Effective mass along ∇y from the ground state's density, in a rectangular lattice with plane group p2mg

In the infinite continuum, H = −∇² + (∇²√ρ)/√ρ has ground state √ρ, where

ρ = 1 + 0.35 C₁ − 0.5 C₂
C₁ = sin x sin y
C₂ = sin x sin 2y

The coordinates are the phases of the reciprocal basis vectors, in which ∇² = ∂x² + 0.5∂y². For small k along ∇y the lowest band is φ|k|². Bound φ = m/m*, which is also a mean-field condensate's superfluid fraction at this density.

Bounds are rounded outwards (lower ones down, upper ones up). Percentages come from the printed numbers.

For periodic u, the state √ρ exp(iκ(y + u)) has energy κ²J, where J = ⟨ρ|∇(y + u)|²⟩ is a mean over the cell. The best u is exact to order κ², so φ = min J/0.5. Subdividing the cell proves 0.23 ≤ ρ ≤ 1.77, so φ ≥ 0.23. By Cauchy–Schwarz, any conserved current also gives a lower bound. A uniform one gives φ ≥ 1/⟨1/ρ⟩ ≥ 0.87, and straight streamlines (Leggett) the mean of each line's harmonic mean, φ ≥ 0.88. At fixed y, ρ averages to 1, so no u(y) improves on φ ≤ 1.

Any u has a residual r = ∇·ρ∇(y + u), and correcting it would lower J by exactly ⟨r (−∇·ρ∇)⁻¹ r⟩. Replacing ρ there by its extremes puts the minimum between J − R/0.23 and J − R/1.77, where R = ⟨r (−∇²)⁻¹ r⟩. These ten waves are needed, with −∇²f = tf:

wave | t | mean square
f₁ = sin x cos y | 1.5 | 1/4
f₂ = sin x cos 2y | 3 | 1/4
f₃ = sin y | 0.5 | 1/2
f₄ = sin 2y | 2 | 1/2
f₅ = cos 2x sin y | 4.5 | 1/4
f₆ = sin 3y | 4.5 | 1/2
f₇ = cos 2x sin 2y | 6 | 1/4
f₈ = sin 4y | 8 | 1/2
f₉ = cos 2x sin 3y | 8.5 | 1/4
f₁₀ = cos 2x sin 4y | 12 | 1/4

∇y·∇C₁ = 0.5 f₁ and ∇y·∇C₂ = f₂. So u = 0 has r = 0.175 f₁ − 0.5 f₂ and R = 0.175²×(1/4)/1.5 + 0.5²×(1/4)/3 ≈ 0.02594, giving 0.774 ≤ φ ≤ 0.971, which gains nothing from below. Next vary u in f₁ and f₂.

−∇·(C₁∇f₁) = (1/4) f₄ − (3/4) f₇
−∇·(C₂∇f₁) = −(1/8) f₃ − (3/8) f₅ + (3/8) f₆ − (7/8) f₉
−∇·(C₁∇f₂) = −(1/4) f₃ + (3/4) f₅ + (3/4) f₆ − (5/4) f₉
−∇·(C₂∇f₂) = f₈ − (3/2) f₁₀

With coefficients c₁ and c₂, J = 0.5 − 0.0875 c₁ + 0.25 c₂ + 0.375 c₁² + 0.75 c₂². Near its minimum, u = 0.12 f₁ − 0.17 f₂ has J ≈ 0.4741 and
r = −0.005 f₁ + 0.01 f₂ − 0.022375 f₃ − 0.0105 f₄ + 0.022125 f₅ + 0.067125 f₆ + 0.0315 f₇ − 0.085 f₈ − 0.126875 f₉ + 0.1275 f₁₀.
Then R ≈ 0.00237 (its largest parts being 21% from f₆, 21% from f₃ and 20% from f₉), so 0.927 ≤ φ ≤ 0.946. The best u has the symmetry of ∇y·∇ρ, and all such waves up to a cutoff give:

symmetrized waves in u | J/0.5 ≤ | φ ≥ | φ ≤ | width/(1 − φ) | time
5 with t ≤ 3 | 0.948 | 0.931 | 0.946 | 26% | 1 ms
11 with t ≤ 8.5 | 0.9439 | 0.9389 | 0.9433 | 7.6% | 0.8 ms
25 with t ≤ 19 | 0.94248 | 0.94191 | 0.94241 | 0.87% | 1 ms
56 with t ≤ 48 | 0.942281 | 0.942261 | 0.942279 | 0.031% | 6 ms
124 with t ≤ 104.5 | 0.94227394 | 0.94227375 | 0.94227392 | 0.00029% | 3 ms

So 1.06126252 ≤ m*/m ≤ 1.06126272. Second order in ρ − 1 gives 1 − 0.02594/0.5, which is provably too high, by about 10% of 1 − φ. Along ∇x, φ lies in [0.9554, 0.9555], so that direction is lighter.

Changing the modulation gives:

ρ | second order | certified φ
1 + 0.175 C₁ − 0.25 C₂ | 0.9870 | [0.9867, 0.9868]
1 − 0.5 C₂ | 0.9583 | [0.9566, 0.9567]
1 + 0.35 C₁ | 0.9898 | [0.9896, 0.9897]